NH⁷⁺ at a bond length of 0.5, lowest π state: a lower bound from the local energy, built term by term

An electron moves around two fixed nuclei on the z axis: A, of charge 7, at z = −0.25, and B, of charge 1, at z = 0.25. Its distances are a from A and b from B. E is the lowest level with angular momentum 1 about the z axis. In atomic units, without the constant Coulomb energy between A and B,
  H = −∇²/2 + V, with V = −7/a − 1/b.
A large variational calculation gives E ≈ −7.50131 (computed), and the continuum for this symmetry starts at 0. The task is to prove a lower bound without a basis set.

The configurations are |a − b| ≤ 0.5 ≤ a + b. Let c = (a² + b² − 0.25)/(2ab), the cosine of the angle between the directions to A and B. The lowest state is unique and has no nodes beyond those that its symmetry forces, so it is χ times a function of a and b, where χ = x + iy. As ∇²χ = 0, ∇²(χf) = χΔf, where Δf = ∇²f + 2∇χ·∇f/χ. Then
  |∇a|² = 1, |∇b|² = 1, ∇a·∇b = c, Δa = 4/a, Δb = 4/b.

The local energy of φ = χ exp(−S) is
  W = Hφ/φ = V + ΔS/2 − |∇S|²/2.
For any state ψ of this form, integration by parts gives ⟨ψ|H − W|ψ⟩ = ∫|∇ψ − ψ∇φ/φ|²/2 ≥ 0, so E ≥ inf W (Barta's inequality). Here S must be finite inside the region. It may have cusps, but no kink across a surface, which would add a delta function to W. W is concave in the coefficients of S, so optimizing them is a convex problem with one constraint for each configuration, and only a few constraints are active. Adding a multiple of f to S changes W at the rate Δf/2 − ∇S·∇f. It can raise the best bound by at most its coefficient times the sum of these rates, weighted by the active constraints' Lagrange multipliers. Limits are for ε → 0⁺. Where W diverges, the constraint is that its leading coefficient is not negative, and the rates are those of that coefficient. The rates use the printed coefficients. Multipliers and optimized values are only computed. The multipliers add up to 1, apart from those where W diverges, and negligible ones are left out. “Proved” means that W ≥ the bound, with its denominators cleared, was verified rigorously for all configurations by Bernstein subdivision. Proved bounds are rounded down, and the gaps and their percentages come from the bounds and E as printed.

Start with S = αa + βb, for which
  W = (2α − 7)/a + (2β − 1)/b − α²/2 − β²/2 − αβc.
With β = 0.5 and α = 3.5, E ≥ −8 is proved, which leaves a gap of 0.50 to the computed E.
At the optimum, the active constraints are:
  (1) a = 1, b = 1.5 (on the axis, on the side of A): W = −α²/2 − αβ − β²/2 + 2α + 4β/3 − 23/3, multiplier 1
  (2) a = 0.5 + ε, b = ε (at B): εW → 2β − 1, multiplier 1.3
  (3) a = ε, b = 0.5 + ε (at A): εW → 2α − 7, multiplier 1
Constraint (1) lies on a = b − 0.5, where
  W = (2β − 1)/b − (α + β)²/2 + 2(2α − 7)/(2b − 1).

Each new term comes from a scan of simple ones, with constants sized from the variational wave function. Every candidate in turn is added, with all the coefficients roughly optimized, and one is picked by how much of the gap it closes, with a penalty for a long Δf. The other candidates shown are sampled afterwards, favouring those that gain, but leaving out any that beat it or nearly tie. Pairs of the candidates shown are tried too, though some may be skipped. A pair is kept only if it looks clearly better than those tried that include the term picked and have no tiny coefficient. The search also tries dropping a term that it added earlier, or changing any constant in it. These tries are reported only when they are adopted.

Round 1. About 60 candidates are tried for a term γf, including these:
  f = ln(2 + b), Δf = 4/(b(2 + b)) − 1/(2 + b)².
  f = (a − b)², Δf = 20 − 8a/b − 8b/a − 4c.
  f = ln(2.5 − a + b), Δf = −4/(a(2.5 − a + b)) + 4/(b(2.5 − a + b)) + 2(c − 1)/(2.5 − a + b)².
  f = ln(0.5 + a²), Δf = 10/(0.5 + a²) − 4a²/(0.5 + a²)².
  f = (a − b)⁶, Δf = 24(a − b)⁵/a − 24(a − b)⁵/b + 60(1 − c)(a − b)⁴.
The rates are left out, because not all their weighted sums are reliable.
With all the coefficients optimized again:
  f | best γ | bound
  ln(2 + b) | no gain (meaning under about 1% of what is left to gain)
  (a − b)² | −0.15 | −7.57
  ln(2.5 − a + b) | 1.7 | −7.55
  ln(0.5 + a²) | no gain
  (a − b)⁶ | −1.5 | −7.72
Keep ln(2.5 − a + b), so that S = αa + βb + γ ln(2.5 − a + b).
With γ = 1.74, β = −0.33 and α = 4.127, E ≥ −7.552 is proved, which leaves a gap of 0.051.
At the optimum, the active constraints are:
  (1) a = 0.52, b = 0.74 (on the side of A): multiplier 0.91
  (2) a = 0.88, b = 0.38 (on the axis, on the side of B): multiplier 0.09
Constraint (2) lies on a = 0.5 + b, where
  W = (2β + γ − 1)/b − (α + β)²/2 + 2(2α − γ − 7)/(1 + 2b).

Round 2. About 60 candidates are tried for a term δf, including these:
  f = ln(1 + b), Δf = 4/(b(1 + b)) − 1/(1 + b)².
  f = ln(0.02 + (a − b)²), Δf = 8(a − b)/(a(0.02 + (a − b)²)) − 8(a − b)/(b(0.02 + (a − b)²)) + 4(1 − c)/(0.02 + (a − b)²) + 8(a − b)²(c − 1)/(0.02 + (a − b)²)².
  f = ln(0.8 + a − b), Δf = 4/(a(0.8 + a − b)) − 4/(b(0.8 + a − b)) + 2(c − 1)/(0.8 + a − b)².
  f = ln(3 + a² + b²), Δf = (61 + 12a² + 12b²)/(3 + a² + b²)².
  f = ab, Δf = 4a/b + 4b/a + 2c. It makes ε²W → −2δ² at a = 1/ε + 0.5, b = 1/ε, so δ = 0.
  f = (a − b)⁵, Δf = 20(a − b)⁴/a − 20(a − b)⁴/b + 40(1 − c)(a − b)³.
  f = a²/(0.2 + a²), Δf = 50(1 + a²)/(1 + 5a²)³.
With all the coefficients optimized again:
  f | rates at (1), (2) | weighted sum | best δ | bound
  ln(1 + b) | −0.27, 0.80 | −0.17 | −0.14 | −7.533
  ln(0.02 + (a − b)²) | −5.2, −11 | −5.7 | −0.00017 | −7.550
  ln(0.8 + a − b) | −0.24, −2.3 | −0.43 | −0.0052 | −7.548
  ln(3 + a² + b²) | 0.30, −0.097 | 0.26 | 0.16 | −7.510
  (a − b)⁵ | −0.052, −0.93 | −0.13 | −0.019 | −7.549
  a²/(0.2 + a²) | −1.1, −1.0 | −1.1 | −0.023 | −7.533
Keep ln(3 + a² + b²), so that S = αa + βb + γ ln(2.5 − a + b) + δ ln(3 + a² + b²).
With δ = 0.16, γ = 1.99, β = −0.487 and α = 4.1732, E ≥ −7.5099 is proved, which leaves a gap of 0.0086.
At the optimum, the active constraints are:
  (1) a = 0.87, b = 0.95 (on the side of A): multiplier 0.6
  (2) a = 0.33, b = 0.59 (on the side of A): multiplier 0.37
  (3) a = 0.65, b = 0.18 (on the side of B): multiplier 0.03

Round 3. About 55 candidates are tried for a term ηf, including these:
  f = 1/(a + b), Δf = −4/(a(a + b)²) − 4/(b(a + b)²) + 4(1 + c)/(a + b)³.
  f = a²/(2 + a), Δf = 10/(2 + a) − 8a/(2 + a)² + 2a²/(2 + a)³.
  f = a²/(0.5 + a), Δf = 10/(0.5 + a) − 8a/(0.5 + a)² + 2a²/(0.5 + a)³.
  f = (a − b)³, Δf = −12a²/b + 48a + 12b²/a − 48b − 12ac + 12bc.
  f = ln(0.5 + a + b), Δf = (1 + 6a + 6b)/(ab(1 + 2a + 2b)).
With all the coefficients optimized again:
  f | rates at (1), (2), (3) | weighted sum | best η | bound
  1/(a + b) | 1.4, −0.41, −3.8 | 0.57 | 0.0035 | −7.5081
  a²/(2 + a) | −0.582, 0.954, −0.0531 | 0.0022 | no gain
  a²/(0.5 + a) | −1.17, 1.98, −0.341 | 0.020 | no gain
  (a − b)³ | −0.076, −0.49, −5.2 | −0.38 | −0.0039 | −7.5086
  ln(0.5 + a + b) | −1.49, 1.83, 4.30 | −0.088 | −0.067 | −7.5070
Keep ln(0.5 + a + b), so that S = αa + βb + γ ln(2.5 − a + b) + δ ln(3 + a² + b²) + η ln(0.5 + a + b).
With η = −0.067, δ = 0.02, γ = 1.75, β = −0.304 and α = 4.1609, E ≥ −7.5072 is proved, which leaves a gap of 0.0059.
At the optimum, the active constraints are:
  (1) a = 0.38, b = 0.6 (on the side of A): multiplier 0.51
  (2) a = 1, b = 1.2 (on the side of A): multiplier 0.45
  (3) a = 0.7, b = 0.2 (on the axis, on the side of B): multiplier 0.04

Round 4. About 50 candidates are tried for a term ζf, including these:
  f = ab/(a + b), Δf = −(ab − 8a⁴ − 8a³b − 8ab³ − 8b⁴)/(2ab(a + b)³).
  f = (a − b)³.
  f = (a − b)².
One more from the sample is left out, because its weighted sum of rates is unreliable.
With all the coefficients optimized again:
  f | rates at (1), (2), (3) | weighted sum | best ζ | bound
  ab/(a + b) | 0.505, −0.940, 3.38 | −0.030 | −0.0055 | −7.5070
  (a − b)³ | −0.51, −0.098, −5.4 | −0.52 | −0.0080 | −7.5031
  (a − b)² | 0.65, 0.15, −7.1 | 0.12 | 0.035 | −7.5029
Keep (a − b)², so that S = αa + βb + γ ln(2.5 − a + b) + δ ln(3 + a² + b²) + η ln(0.5 + a + b) + ζ(a − b)².
With ζ = 0.035, η = −0.072, δ = 0.012, γ = 2.145, β = −0.4597 and α = 4.3255, E ≥ −7.50292 is proved, which leaves a gap of 0.0016.

In all, S = 4.3255a − 0.4597b + 2.145 ln(2.5 − a + b) + 0.012 ln(3 + a² + b²) − 0.072 ln(0.5 + a + b) + 0.035(a − b)²
gives E ≥ −7.50292. The gap is 0.32% of the first one, and 0.021% of the binding energy. Optimized, all the terms give −7.50288, and leaving out one that was added earlier would give:
  without ln(2.5 − a + b): −7.529
  without ln(3 + a² + b²): −7.5055
  without ln(0.5 + a + b): −7.5087